Local energies of the interacting cluster chain

Each site n ∈ ℤ has a spin ½, with Pauli matrices Xₙ, Yₙ, Zₙ, and

H = Σₙ [−ZₙXₙ₊₁Zₙ₊₂ − 1.5 Xₙ − 0.5 XₙXₙ₊₁].

Bound the ground-state energy per site, e, by Barta's inequality with Jastrow functions.

Bounds are rounded outwards (lower ones down, upper ones and ⟨H⟩ up). Gaps come from the printed bounds.

No off-diagonal element in the z basis is positive. The ground state is then nonnegative, so for any ψ > 0, e is an average of the local energy Hψ/ψ per site over configurations, and at least its minimum.

For ψ = 1 the local energy is −3 on the repeated pattern ↑, −5/3 on ↑↑↓, −2 on ↑↑↑↓ and −1 on ↑↑↓↓, and a search of all patterns finds nothing lower than −3.

For ψ = Πₙ u^((1/2) ZₙZₙ₊₂), lowering Zₙ multiplies ψ by u^(−Zₙ₋₂ − Zₙ₊₂); lowering Zₙ and lowering Zₙ₊₁, by u^(−Zₙ₋₂ − Zₙ₋₁ − Zₙ₊₂ − Zₙ₊₃); lowering Zₙ and raising Zₙ₊₁, by u^(−Zₙ₋₂ + Zₙ₋₁ − Zₙ₊₂ + Zₙ₊₃) (with the values before the move).

pattern | local energy | at u = 9/8
↑ | −0.5u⁻⁴ − 2.5u⁻² | −2.2875
↑↑↓ | −0.5 − (7/6)u² | −1.9766
↑↑↑↓ | −0.5 − 0.25u⁻² − 1.25u² | −2.2796
↑↑↓↓ | −0.5(u² + u⁴) | −1.4337

Each piece of the local energy depends on at most six consecutive spins, so a configuration is a path through overlapping words, and the lowest is a cycle. The table shows a few, including the lowest from a search of them all, the pattern ↑, so e ≥ −2.2875.

A matrix-product state of bond dimension 32 gives e ≤ −2.1022. Each row below optimizes one factor for every product of z components of its type and of even degree. The factors printed above were simplified, so a row of the same type can do better. A gap is the distance to −2.1022 as a fraction of |e| ≈ 2.1022.

products | factors | e ≥ | gap | some lowest patterns | ⟨H⟩ in ψ | time
pairs, distance ≤ 1 | 1 | −3 | 43% | ↑, ↑↓ | −1.99999 | 0.01 s
pairs, distance ≤ 2 | 2 | −2.283 | 8.6% | ↑, ↑↓, ↑↑↑↓ | −2.081 | 0.01 s
pairs, distance ≤ 3 | 3 | −2.283 | 8.6% | ↑, ↑↓, ↑↑↑↓ | −2.081 | 0.01 s
pairs, distance ≤ 4 | 4 | −2.239 | 6.5% | ↑↑↑↑↓, ↑↑↑↑↑↓↑↓, ↑↑↑↓↑↓↓↓↑↓ | −2.089 | 0.02 s
pairs, distance ≤ 5 | 5 | −2.239 | 6.5% | ↑↑↑↑↓, ↑↑↑↑↑↓↑↓, ↑↑↑↓↑↓↓↓↑↓ | −2.089 | 0.02 s
pairs, distance ≤ 6 | 6 | −2.239 | 6.5% | ↑↑↑↑↓, ↑↓↓↓↓, ↑↑↑↑↑↓↑↓ | not computed | 0.09 s
degree ≤ 4, distance ≤ 5 | 15 | −2.123 | 0.99% | ↑, ↑↓, ↑↑↓ | −2.10211 | 0.1 s
degree ≤ 4, distance ≤ 6 | 26 | −2.115 | 0.61% | ↑, ↑↓, ↑↑↑↓ | not computed | 0.5 s

So local energies and that state give −2.115 ≤ e ≤ −2.1022. The lower bound comes from the optimized factors of the row “degree ≤ 4, distance ≤ 6”, by a separate certificate that is not printed. For comparison, locally translation-invariant density matrices on six spins give e ≥ −2.122 (0.08 s), a gap of 0.0198, which is 1.5 times wider than the 0.0128 of local energies.